A sum of squares for two coupled anharmonic coordinates

(a) A particle in two dimensions has H = −∇² + V with V = x⁴/2 + y⁴/2 − xy/2 + y²/4 (ħ²/2m = 1). E₀ is its lowest energy. Enclose E₀ between a sum of squares and a Gaussian.
(b) As in (a), with V = x⁴/2 + y⁴/2 − xy/2 + y²/2.
(c) As in (a), with V = x⁴/2 + y⁴/2 − xy/2 + 4y².

Bounds are rounded outwards (lower ones down, upper ones up). Gaps and percentages come from the rounded numbers as printed.

(a) For any real vector field W, H = ΣAᵢ†Aᵢ + U with Aᵢ = ∂ᵢ + Wᵢ and U = V + div W − |W|². So E₀ ≥ min U.

W = (2x/3, 2y/3) has div W = 4/3 and |W|² = 4x²/9 + 4y²/9, so
  U = x⁴/2 + y⁴/2 − 4x²/9 − xy/2 − 7y²/36 + 4/3
    = (1/2)(x² − y²/2 − 4/9)² + (3/8)(y² − 5/9)² + (1/2)(xy − 1/2)² + 161/162
and E₀ ≥ 161/162 > 0.99.

W = (2x/3 − y/6, 5y/6 − x/6) has div W = 3/2 and |W|² = 17x²/36 − xy/2 + 13y²/18, so
  U = x⁴/2 + y⁴/2 − 17x²/36 − 17y²/36 + 3/2
    = (1/2)(x² − 17/36)² + (1/2)(y² − 17/36)² + 1655/1296
and E₀ ≥ 1655/1296 > 1.27.

Upper bound. Let ψ² be Gaussian with covariance C = [[α, κ], [κ, β]] and mean 0, so that its kinetic energy is tr C⁻¹/4. Here ⟨V⟩ = 3α²/2 + 3β²/2 − κ/2 + β/4. With α = 2/5, β = 2/5 and κ = 0, E₀ ≤ (5/8 + 5/8) + (6/25 + 6/25 + 1/10) = 183/100 = 1.83.

So 1.27 ≤ E₀ ≤ 1.83, a gap of 31% of the zero-point energy (1.80). Numerically (uncertified) E₀ ≈ 1.782. On the same scale the lower bounds 0.99 and 1.27 miss it by 44% and 28%, and the upper by 2.7%.

(b) W = (2x/3, 2y/3) has div W = 4/3 and |W|² = 4x²/9 + 4y²/9, so
  U = x⁴/2 + y⁴/2 − 4x²/9 − xy/2 + y²/18 + 4/3
    = (1/2)(x² − y²/2 − 4/9)² + (3/8)(y² − 2/9)² + (1/2)(xy − 1/2)² + 707/648
and E₀ ≥ 707/648 > 1.09.

W = (3x/4 − y/8, y − x/8) has div W = 7/4 and |W|² = 37x²/64 − 7xy/16 + 65y²/64, so
  U = x⁴/2 + y⁴/2 − 37x²/64 − xy/16 − 33y²/64 + 7/4
    = (1/2)(x² − y²/6 − 37/64)² + (35/72)(y² − 141/224)² + (1/6)(xy − 3/16)² + 19847/14336
and E₀ ≥ 19847/14336 > 1.38.

Upper bound. Here ⟨V⟩ = 3α²/2 + 3β²/2 − κ/2 + β/2. With α = 2/5, β = 2/5 and κ = 0, E₀ ≤ (5/8 + 5/8) + (6/25 + 6/25 + 1/5) = 193/100 = 1.93.

So 1.38 ≤ E₀ ≤ 1.93, a gap of 29% of the zero-point energy (1.89). Numerically (uncertified) E₀ ≈ 1.886. On the same scale the lower bounds 1.09 and 1.38 miss it by 42% and 27%, and the upper by 2.3%.

(c) W = (x, y) has div W = 2 and |W|² = x² + y², so
  U = x⁴/2 + y⁴/2 − x² − xy/2 + 3y² + 2
    = (1/2)(x² − y² − 1)² + (xy − 1/4)² + 2y² + 23/16
and E₀ ≥ 23/16 > 1.43.

W = (2x/3, 2y) has div W = 8/3 and |W|² = 4x²/9 + 4y², so
  U = x⁴/2 + y⁴/2 − 4x²/9 − xy/2 + 8/3
    = (1/2)(x² − y²/3 − 4/9)² + (4/9)(y² − 1/6)² + (1/3)(xy − 3/4)² + 341/144
and E₀ ≥ 341/144 > 2.36.

W = (3x/4 − y/12, 25y/12 − x/12) has div W = 17/6 and |W|² = 41x²/72 − 17xy/36 + 313y²/72, so
  U = x⁴/2 + y⁴/2 − 41x²/72 − xy/36 − 25y²/72 + 17/6
    = (1/2)(x² − y²/6 − 41/72)² + (35/72)(y² − 191/420)² + (1/6)(xy − 1/12)² + 38851/15120
and E₀ ≥ 38851/15120 > 2.56.

Upper bound. Here ⟨V⟩ = 3α²/2 + 3β²/2 − κ/2 + 4β. With α = 1/2, β = 1/4 and κ = 0, E₀ ≤ (1/2 + 1) + (3/8 + 3/32 + 1) = 95/32 < 2.97.

So 2.56 ≤ E₀ ≤ 2.97, a gap of 14% of the zero-point energy (2.92). Numerically (uncertified) E₀ ≈ 2.923. On the same scale the lower bounds 1.43, 2.36 and 2.56 miss it by 51%, 19% and 12%, and the upper by 1.6%.